Free energy of the Potts lattice gas on the square lattice

The infinite square lattice has a site at each integer (x,y). Bonds join sites that differ by (1,0) or (0,1). Each site is empty (0, with n = 0) or holds a particle a, b or c (n = 1). sᵢⱼ is 1 for two particles of the same species and otherwise 0. The Boltzmann weight has a factor (2/5)^sᵢⱼ for each bond and 10^nᵢ for each site. Bound κ = lim Z^(1/N), where Z sums these weights on a rectangle of N sites with free boundaries. The free energy per site is −kT ln κ.

Bounds are rounded outwards (lower ones down, upper ones up). Gaps and percentages come from the printed numbers.

Let λₙ and μₙ be the growth factors of Z per row on an open strip and on a cylinder, with rows of n sites. Building Z column by column instead uses a matrix S that is symmetric, because the weights are mirror symmetric. Rayleigh's principle for S, with half of a strip as trial vector, gives κ^(n−m) ≥ λₙ/λₘ for odd m < n, and tr Sⁿ gives κⁿ ≤ μₙ for even n (Calkin–Wilf).

Each growth factor is the top eigenvalue of a transfer matrix T. Rows equivalent under spatial symmetry, exchanging b with c or exchanging a with b form one class. Entry (i, j) sums the weights of all rows of class j that can follow one of class i.

Strip of 1, on 0, a: T = [1 30; 1 24], so λ₁ = (25 + √649)/2 ≈ 25.238.
Strip of 2, on 00, 0a, aa, ab: 5T = [5 300 600 3000; 5 270 480 2400; 5 240 432 1800; 5 240 360 1980] maps (36, 29, 23, 24) to (94680, 76650, 60276, 62940), so 60276/23 ≤ 5λ₂ ≤ 76650/29. Numerically, λ₂ ≈ 524.91.
Cylinder of 2, joined both ways round, on 00, 0a, aa, ab: 25T = [25 1500 1200 15000; 25 1350 960 12000; 25 1200 864 9000; 25 1200 720 9900] maps (43, 35, 27, 29) to (520975, 422245, 327403, 349615), so 349615/29 ≤ 25μ₂ ≤ 327403/27. Numerically, μ₂ ≈ 482.44.

Each eigenvalue lies between a Rayleigh quotient and the largest ratio (Tv)ᵢ/vᵢ of a positive vector (Collatz–Wielandt), and what follows uses those enclosures unrounded, or the exact values. The table takes the best m, and gives the least gap so far in ln κ over the estimated entropy, Δ ≈ 1.1 per site. The time at n = 5 includes finding μ₅.
n | m | κ ≥ | κ ≤ | gap/Δ | time
2 | 1 | 20.7985 | 21.9645 | 5.0% | <0.01 s
3 | 1 | 20.8231 | – | 4.9% | <0.01 s
4 | 3 | 20.8472 | 20.8957 | 0.21% | <0.01 s
5 | 3 | 20.8472 | – | 0.21% | 0.01 s
6 | 5 | 20.8472 | 20.8506 | 0.015% | 0.06 s
7 | 5 | 20.8472 | – | 0.015% | 0.08 s
8 | 7 | 20.84723 | 20.84752 | 0.0013% | 2 s
9 | 7 | 20.84723 | – | 0.0013% | 2 s

Parity matters here: λ₃/λ₂ = 20.84768 exceeds κ and μ₃^(1/3) = 20.625 is below κ.

Altogether 20.84723 ≤ κ ≤ 20.84752, so 3.037221 ≤ ln κ ≤ 3.037235. Averaging each interaction independently, like Pauling, gives κ ≈ 31 × (781/961)² = 20.475, whose logarithm lies 1.6% of Δ below the lower bound.